Order of two Bloch levels at k = (1/2, 0, 0) in a base-centred orthorhombic lattice with space group Amm2

A particle in the infinite continuum has H = −∇² + V, with

V = −0.3 C₁ + 0.3 C₂ + 0.6 C₃
C₁ = cos x
C₂ = sin 2z
C₃ = cos x cos y cos z

The coordinates are the phases bᵢ·r of the conventional cell's reciprocal basis, so ∇² = ∂x² + 1.5∂y² + 0.5∂z², with energies in units of ħ²b₁²/2m. Reciprocal vectors G = (h, j, l) have integer entries with j + l even, and |G|² = h² + 1.5j² + 0.5l².

At Bloch vector k = (1/2, 0, 0), sector A is even under (x, y, z) → (x, −y, z), and odd under (−x, −y, z). Sector B is even under (−x, y, z) and (x, −y, z). Bound their lowest levels, E_A and E_B, and Δ = E_B − E_A.

Bounds are rounded outwards (lower ones down, upper ones up). Percentages and bounds on Δ come from the printed numbers.

Term by term V ≥ −(0.3×1 + 0.3×1 + 0.6×1) = −1.2, and subdividing the cell proves V ≥ v = −1.08.

Sector A has symmetrized waves of kinetic energy 0.25, 2.25, 2.25, …, of which eleven are needed.

function | kinetic energy t | mean square
f₁ = sin(x/2) | 0.25 | 1/2
f₂ = sin(3x/2) | 2.25 | 1/2
f₃ = sin(x/2) cos y sin z | 2.25 | 1/8
f₄ = sin(x/2) cos y cos z | 2.25 | 1/8
f₅ = sin(x/2) sin 2z | 2.25 | 1/4
f₆ = sin(3x/2) cos y sin z | 4.25 | 1/8
f₇ = sin(3x/2) cos y cos z | 4.25 | 1/8
f₈ = sin(3x/2) sin 2z | 4.25 | 1/4
f₉ = sin(x/2) cos y sin 3z | 6.25 | 1/8
f₁₀ = sin(3x/2) cos y sin 3z | 8.25 | 1/8
f₁₁ = sin(x/2) cos 4z | 8.25 | 1/4

C₁f₁ = −(1/2) f₁ + (1/2) f₂
C₂f₁ = f₅
C₃f₁ = −(1/2) f₄ + (1/2) f₇
Vf₁ = 0.15 f₁ − 0.15 f₂ − 0.3 f₄ + 0.3 f₅ + 0.3 f₇
C₁f₅ = −(1/2) f₅ + (1/2) f₈
C₂f₅ = (1/2) f₁ − (1/2) f₁₁
C₃f₅ = −(1/4) f₃ + (1/4) f₆ − (1/4) f₉ + (1/4) f₁₀
Vf₅ = 0.15 f₁ − 0.15 f₃ + 0.15 f₅ + 0.15 f₆ − 0.15 f₈ − 0.15 f₉ + 0.15 f₁₀ − 0.15 f₁₁

So f₁ has energy θ = 0.25 + 0.15 = 0.4, and squared couplings (after normalization) w₂ = 0.15² = 0.0225, w₄ = 0.3²/4 = 0.0225, w₅ = 0.3²/2 = 0.045 and w₇ = 0.3²/4 = 0.0225. Orthogonal to f₁ and f₅, H ≥ t + v ≥ 2.25 − 1.08 = 1.17. So E = 0.317 is a lower bound if the Schur complement of H − E on f₁ and f₅ is nonnegative. Each other function lowers that by at most the product of its couplings over t + v − E, which leaves 1/2 × [[a, b], [b, c]], with
a = 0.083 − 0.045/0.853 − 0.0225/2.853 ≥ 0.0223
c = 1.0415 − 0.005625/0.853 − 0.016875/2.853 − 0.005625/4.853 − 0.016875/6.853 ≥ 1.0253
b = 0.15
As a > 0 and ac ≥ b², E_A ≥ 0.317. From above, f₁ + u f₅ has energy (0.4 + 0.3 u + 1.2 u²)/(1 + 0.5 u²), and u = −0.15 gives E_A ≤ 0.378.

Sector B starts at t = 0.25, 2.25, 2.25, …, of which eleven are needed.

function | t | mean square
g₁ = cos(x/2) | 0.25 | 1/2
g₂ = cos(3x/2) | 2.25 | 1/2
g₃ = cos(x/2) cos y cos z | 2.25 | 1/8
g₄ = cos(x/2) cos y sin z | 2.25 | 1/8
g₅ = cos(x/2) sin 2z | 2.25 | 1/4
g₆ = cos(3x/2) cos y cos z | 4.25 | 1/8
g₇ = cos(3x/2) cos y sin z | 4.25 | 1/8
g₈ = cos(3x/2) sin 2z | 4.25 | 1/4
g₉ = cos(x/2) cos y sin 3z | 6.25 | 1/8
g₁₀ = cos(3x/2) cos y sin 3z | 8.25 | 1/8
g₁₁ = cos(x/2) cos 4z | 8.25 | 1/4

C₁g₁ = (1/2) g₁ + (1/2) g₂
C₂g₁ = g₅
C₃g₁ = (1/2) g₃ + (1/2) g₆
Vg₁ = −0.15 g₁ − 0.15 g₂ + 0.3 g₃ + 0.3 g₅ + 0.3 g₆
C₁g₅ = (1/2) g₅ + (1/2) g₈
C₂g₅ = (1/2) g₁ − (1/2) g₁₁
C₃g₅ = (1/4) g₄ + (1/4) g₇ + (1/4) g₉ + (1/4) g₁₀
Vg₅ = 0.15 g₁ + 0.15 g₄ − 0.15 g₅ + 0.15 g₇ − 0.15 g₈ + 0.15 g₉ + 0.15 g₁₀ − 0.15 g₁₁

Here θ = 0.25 − 0.15 = 0.1, and w₂ = 0.15² = 0.0225, w₃ = 0.3²/4 = 0.0225, w₅ = 0.3²/2 = 0.045 and w₆ = 0.3²/4 = 0.0225. Keeping g₁ and g₅, with E = 0.0312 below 2.25 − 1.08:
a = 0.0688 − 0.045/1.1388 − 0.0225/3.1388 ≥ 0.02211
c = 1.0344 − 0.005625/1.1388 − 0.016875/3.1388 − 0.005625/5.1388 − 0.016875/7.1388 ≥ 1.02062
b = 0.15
As a > 0 and ac ≥ b², E_B ≥ 0.0312. From above, g₁ + u g₅ has energy (0.1 + 0.3 u + 1.05 u²)/(1 + 0.5 u²), and u = −0.15 gives E_B ≤ 0.0778.

So far −0.3468 ≤ Δ ≤ −0.2392, which already puts B lower. Now let P project on a sector's n functions of least kinetic energy, listed above or not. Ritz's upper bound ignores the rest. Schur's lower bound keeps the couplings to them, but lowers V to −1.08 among them. Aronszajn's lowers W = V + 1.08 ≥ 0 to WP(PWP)⁻¹PW, and also bounds the second level, which Temple's inequality needs.

sector | n | Ritz (upper) | Schur | Aronszajn | Temple | (upper − best lower)/splitting | time
A | 1 | 0.40 | 0.28 | 0.29 | 0.25 | 36% | 5 ms
A | 6 | 0.3565 | 0.3490 | 0.3491 | 0.3439 | 2.4% | 4 ms
A | 14 | 0.35109 | 0.35094 | 0.35094 | 0.35054 | 0.050% | 5 ms
A | 33 | 0.35096648 | 0.35096572 | 0.35096573 | 0.35096090 | 0.00025% | 8 ms
B | 1 | 0.100 | 0.014 | 0.021 | −0.006 | 26% | 4 ms
B | 6 | 0.0549 | 0.0458 | 0.0462 | 0.0389 | 2.9% | 4 ms
B | 14 | 0.04816 | 0.04800 | 0.04800 | 0.04754 | 0.053% | 4 ms
B | 33 | 0.04802123 | 0.04802028 | 0.04802029 | 0.04801430 | 0.00031% | 6 ms

Hence −0.30294619 ≤ Δ ≤ −0.30294450, and B is lower. Among all the levels at this k (uncertified), E_A is band 2 and E_B is band 1.

First-order perturbation theory gives Δ = −0.3. Second order gives 0.4 − 0.09/2 − 0.0225/4 ≈ 0.349375 for A, which is provably too low, by about 0.53% of |Δ|. For B it gives 0.1 − 0.09/2 − 0.0225/4 ≈ 0.049375, which is provably too high, by about 0.45% of |Δ|.

Against E_B ≈ 0.0480204 (from a more precise calculation), at n = 14 the Ritz value, 0.0481559, is 0.0001355 too high and the Schur bound, 0.0480031, is 0.0000173 too low. The omitted part of the state has mean kinetic energy 8.4 and mean potential −0.2 (uncertified), where the bound assumes −1.08. Giving every omitted function the least of their kinetic energies, 8.25, makes the Schur bound 0.0480003, which multiplies its error by 1.2. Using the floor −1.2 instead makes the Schur bound 0.0480005, which multiplies its error by 1.2.